Three lower bounds compared for a quadratic-plus-quartic potential in two dimensions

(a) A particle in two dimensions has H = −∇² + V with V = r⁴/5 + r²/2 (ħ²/2m = 1). E₀ is its lowest energy with angular momentum ℓ = 3. Bound E₀ by a solvable potential, by a factorization and by Temple's inequality.
(b) As in (a), with V = r⁴/5 + 2r².

Bounds are rounded outwards (lower ones down, upper ones up), and energy variances are rounded up. Gaps, percentages and ratios of misses come from the rounded numbers as printed.

(a) Writing ψ = r³e^(3iθ)f(r) makes f a radial function in 8 dimensions, with ∇²f = f″ + 7f′/r and weight r⁷.

The harmonic potential V₀ = 16r²/9 has levels eₙ = (4/3)(4n + 8). Since
  V − V₀ + 92/45 = r⁴/5 − 23r²/18 + 92/45 = (1/5)(r² − 115/36)² + 23/6480 ≥ 0
min–max gives E₀ ≥ 32/3 − 92/45 = 388/45.

For real W(r), integrating ‖f′ + Wf‖² by parts gives H = A†A + U, with A = d/dr + W and U = V + div W − W², where div W = W′ + 7W/r (it is enough to treat f that vanish near r = 0). As A†A ≥ 0, E₀ ≥ inf U, and a number lies under U if the difference can be written with no negative term. With W = br² + ar, U = (1/5 − b²)r⁴ − 2abr³ + (1/2 − a²)r² + 9br + 8a, and inf U is largest near a = 1.11 and b = 0.135. For W = r²/8 + 9r/8,
  div W = 9r/8 + 9 and W² = r⁴/64 + 9r³/32 + 81r²/64
  U = 59r⁴/320 − 9r³/32 − 49r²/64 + 9r/8 + 9
  U − 353/40 = r(r − 11/6)²(59r/320 + 379/960) + (239/3840)(r − 5/3)² + 191r/34560 + 73/34560 ≥ 0
so E₀ ≥ 353/40 = 8.825.

Let E₁ be the next level in this sector. The harmonic potential V₀ = 9r²/4 has levels eₙ = (3/2)(4n + 8). Since
  V − V₀ + 23/6 = r⁴/5 − 7r²/4 + 23/6 = (1/5)(r² − 35/8)² + 1/192 ≥ 0
min–max gives E₁ ≥ 18 − 23/6 = 85/6. If E₁ ≥ ρ, then (H − E₀)(H − ρ) ≥ 0, so a state of mean energy η < ρ and variance σ² gives Temple's bounds η − σ²/(ρ − η) ≤ E₀ ≤ η.

For f = φ = e^(−7r²/10), (H − 56/5)f = (r⁴/5 − 73r²/50)φ. Averaging over the normalized φ², ⟨rⁿ⁺²⟩/⟨rⁿ⟩ = 5(n + 8)/14, so ⟨r²⟩ = 20/7, ⟨r⁴⟩ = 500/49, ⟨r⁶⟩ = 15000/343 and ⟨r⁸⟩ = 75000/343. Then
  (f, (H − 56/5)f) = ⟨r⁴/5 − 73r²/50⟩ = 100/49 − 146/35 = −522/245
  ‖(H − 56/5)f‖² = ⟨r⁸/25 − 73r⁶/125 + 5329r⁴/2500⟩ = 3000/343 − 8760/343 + 5329/245 = 8503/1715
so η = 56/5 − 522/245 = 2222/245 and σ² = 8503/1715 − (522/245)² < 0.419. Thus E₀ ≥ 2222/245 − 0.419/(85/6 − 2222/245) > 8.987.

So 8.987 ≤ E₀ ≤ 9.070, a gap of 0.92% of the height above the bottom of the well. Numerically (uncertified) E₀ ≈ 9.0380. On the same scale the lower bounds 8.622, 8.825 and 8.987 miss it by 4.6%, 2.4% and 0.56%, and the upper by 0.35%. Here Temple's inequality comes 0.213/0.051 ≈ 4.2 times closer than the factorization.

(b) The harmonic potential V₀ = 25r²/9 has levels eₙ = (5/3)(4n + 8). Since
  V − V₀ + 7/9 = r⁴/5 − 7r²/9 + 7/9 = (7/36)(r² − 2)² + r⁴/180 ≥ 0
min–max gives E₀ ≥ 40/3 − 7/9 = 113/9.

With W = br² + ar, U = (1/5 − b²)r⁴ − 2abr³ + (2 − a²)r² + 9br + 8a, and inf U is largest near a = 1.59 and b = 0.0924. For W = 3r²/40 + 8r/5,
  div W = 27r/40 + 64/5 and W² = 9r⁴/1600 + 6r³/25 + 64r²/25
  U = 311r⁴/1600 − 6r³/25 − 14r²/25 + 27r/40 + 64/5
  U − 509/40 = (r − 3/2)²(311r²/1600 + 549r/1600 + 2653/83200) + (3/20800)(r − 19/4)² ≥ 0
so E₀ ≥ 509/40 = 12.725.

The harmonic potential V₀ = 25r²/9 has levels eₙ = (5/3)(4n + 8). Since
  V − V₀ + 4/5 = r⁴/5 − 7r²/9 + 4/5 = (1/5)(r² − 2)² + r²/45 ≥ 0
min–max gives E₁ ≥ 20 − 4/5 = 96/5.

For f = φ = e^(−7r²/8), (H − 14)f = (r⁴/5 − 17r²/16)φ. Averaging over the normalized φ², ⟨rⁿ⁺²⟩/⟨rⁿ⟩ = 2(n + 8)/7, so ⟨r²⟩ = 16/7, ⟨r⁴⟩ = 320/49, ⟨r⁶⟩ = 7680/343 and ⟨r⁸⟩ = 30720/343. Then
  (f, (H − 14)f) = ⟨r⁴/5 − 17r²/16⟩ = 64/49 − 17/7 = −55/49
  ‖(H − 14)f‖² = ⟨r⁸/25 − 17r⁶/40 + 289r⁴/256⟩ = 6144/1715 − 3264/343 + 1445/196 = 9871/6860
so η = 14 − 55/49 = 631/49 and σ² = 9871/6860 − (55/49)² < 0.18. Thus E₀ ≥ 631/49 − 0.18/(96/5 − 631/49) > 12.8490.

So 12.8490 ≤ E₀ ≤ 12.8776, a gap of 0.22% of the height above the bottom of the well. Numerically (uncertified) E₀ ≈ 12.86629. On the same scale the lower bounds 12.5555, 12.7250 and 12.8490 miss it by 2.4%, 1.1% and 0.13%, and the upper by 0.088%. Here Temple's inequality comes 0.14129/0.01729 ≈ 8.2 times closer than the factorization.